A particle in a floor plan of 13 rectangles

· · · · A · · ·
B C D E F G H I
J · · K L · · ·
M · · · · · · ·

The columns are 4, 2, 2, 4, 2, 4, 2 and 1 wide, and the rows, from the top, 1, 2, 1 and 2 high. Bound the lowest eigenvalue λ of the continuum −∇² in the lettered region, with ψ = 0 on its walls. Where is the coarse lower bound's slack?

Bounds are rounded outwards (lower ones down, upper ones up). Gaps come from the printed bounds.

Enlarging the region lowers λ, so the enclosing 21×6 box gives λ ≥ π²(1/441 + 1/36) ≥ 0.2965. Rounding it into a disc of the same area 62 also lowers it (Faber–Krahn), so λ ≥ 2.4048²π/62 ≥ 0.2930. Along a wall-to-wall chord of length ℓ, the kinetic energy is at least π²/ℓ² per unit probability. Summed over the axis-parallel chords through a point, 1/ℓ² is 1/441 + 1/25 = 466/11025 in B; 1/441 + 1/16 = 457/7056 in F; 1/36 + 1/16 = 13/144 in L; 1/25 + 1/16 = 41/400 in J and M; 1/441 + 1/9 = 50/441 in E; 1/36 + 1/9 = 5/36 in K; and no less in A, C, D, G, H and I. So λ ≥ 466π²/11025 ≥ 0.4171.

The inscribed 4×5 rectangle BJM gives λ ≤ 41π²/400 ≤ 1.012. A better trial state mixes the normalized ground states of two rectangles, each extended by zero: u₁ on BJM (4×5, level 1.012) and u₂ on BCDEFGHI (21×2, level 2.490). Where they overlap, (∫uᵢuⱼ, ∫∇uᵢ·∇uⱼ) is (0.0740, 0.0309) for u₁u₂. These are rounded to the safe side, and ψ = 100u₁ + 3u₂ has ∫ψ² ≥ 10053.4 and ∫|∇ψ|² ≤ 10160.95, so λ ≤ 1.011.

Hersch's method gives each shared edge its own number p, and adds p∫ψ² over that edge to the energy on one side and −p∫ψ² on the other, which changes nothing in total. Each rectangle then separates into intervals with these Robin coefficients at their ends (∞ at walls), and λ is at least the lowest rectangle's level. The table gives each interval's two coefficients and its ground state, with rounded constants and coordinates measured within the rectangle, and adds up the exact levels, each rounded down.

rectangle | x ends: ground state | y ends: ground state | level ≥
A | (∞, ∞): sin(πx/2) | (−1.46, ∞): sinh(1.23(1−y)) | 2.467 − 1.514 = 0.953
B | (∞, 1.23): sin(0.662x) | (−0.1, ∞): sin(0.716(2−y)) | 0.438 + 0.512 = 0.950
C | (−1.23, 1.22): cosh(1.23(2−x) + 2.7) | (∞, ∞): sin(πy/2) | −1.514 + 2.467 = 0.953
D | (−1.22, 0.49): cosh(1.23(2−x) + 0.42) | (∞, ∞): sin(πy/2) | −1.508 + 2.467 = 0.959
E | (−0.49, 0.01): cosh(0.507(4−x) + 0.020) | (0.8, ∞): sin(1.10(2−y)) | −0.257 + 1.209 = 0.952
F | (−0.01, 1.23): sin(0.562(2−x) + 0.43) | (0.46, 1.46): sin(0.797(2−y) + 0.50) | 0.316 + 0.635 = 0.951
G | (−1.23, 1.23): exp(−1.23x) | (∞, ∞): sin(πy/2) | −1.513 + 2.467 = 0.954
H | (−1.23, 1.46): sinh(1.23(2−x) + 1.2) | (∞, ∞): sin(πy/2) | −1.510 + 2.467 = 0.957
I | (−1.46, ∞): sinh(1.23(1−x)) | (∞, ∞): sin(πy/2) | −1.514 + 2.467 = 0.953
J | (∞, ∞): sin(πx/4) | (0.25, 0.1): cos(0.579y − 0.41) | 0.616 + 0.335 = 0.951
K | (∞, 0.79): sin(0.619x) | (∞, −0.8): sin(0.759y) | 0.383 + 0.576 = 0.959
L | (−0.79, ∞): sinh(0.699(2−x)) | (∞, −0.46): sin(1.21y) | −0.489 + 1.455 = 0.966
M | (∞, ∞): sin(πx/4) | (∞, −0.25): sin(0.583y) | 0.616 + 0.339 = 0.955

Hence λ ≥ 0.950, set by B. Subdividing tightens this. Each row below uses the optimal p on its grid for the lower bound, and Rayleigh–Ritz with piecewise biquadratic functions for the upper one. Graded parts grow as 1:3:5:… from both ends.

parts per side | numbers p | functions | lower | upper | gap/upper | time
1 | 13 | 27 | 0.952 | 0.995 | 4.3% | 9 ms
2 equal | 78 | 157 | 0.961 | 0.986 | 2.5% | 20 ms
4 equal | 364 | 729 | 0.969 | 0.981 | 1.2% | 40 ms
8 equal | 1560 | 3121 | 0.9744 | 0.9791 | 0.48% | 0.2 s
8 graded | 1560 | 3121 | 0.9765 | 0.9786 | 0.21% | 0.2 s
16 graded | 6448 | 12897 | 0.97789 | 0.97848 | 0.060% | 0.8 s

The certificate's 0.950 closes 95% of the gap between the chords' 0.4171 and the upper bound 0.97848.

With undivided rectangles, the best p makes all 13 levels equal, and their Lagrange multipliers act as probabilities. On the best trial state the 13 inequalities have a total slack of 0.97848 − 0.952 ≈ 0.026. The shares, uncertified, are:

rectangle | multiplier | trial probability | slack
J | 37.2% | 37.6% | 10.1%
B | 34.9% | 33.9% | 81.7%
M | 26.5% | 28.0% | 0.5%
C | 1.4% | 0.5% | 7.7%
the other nine together | <0.1% | <0.1% | <0.1%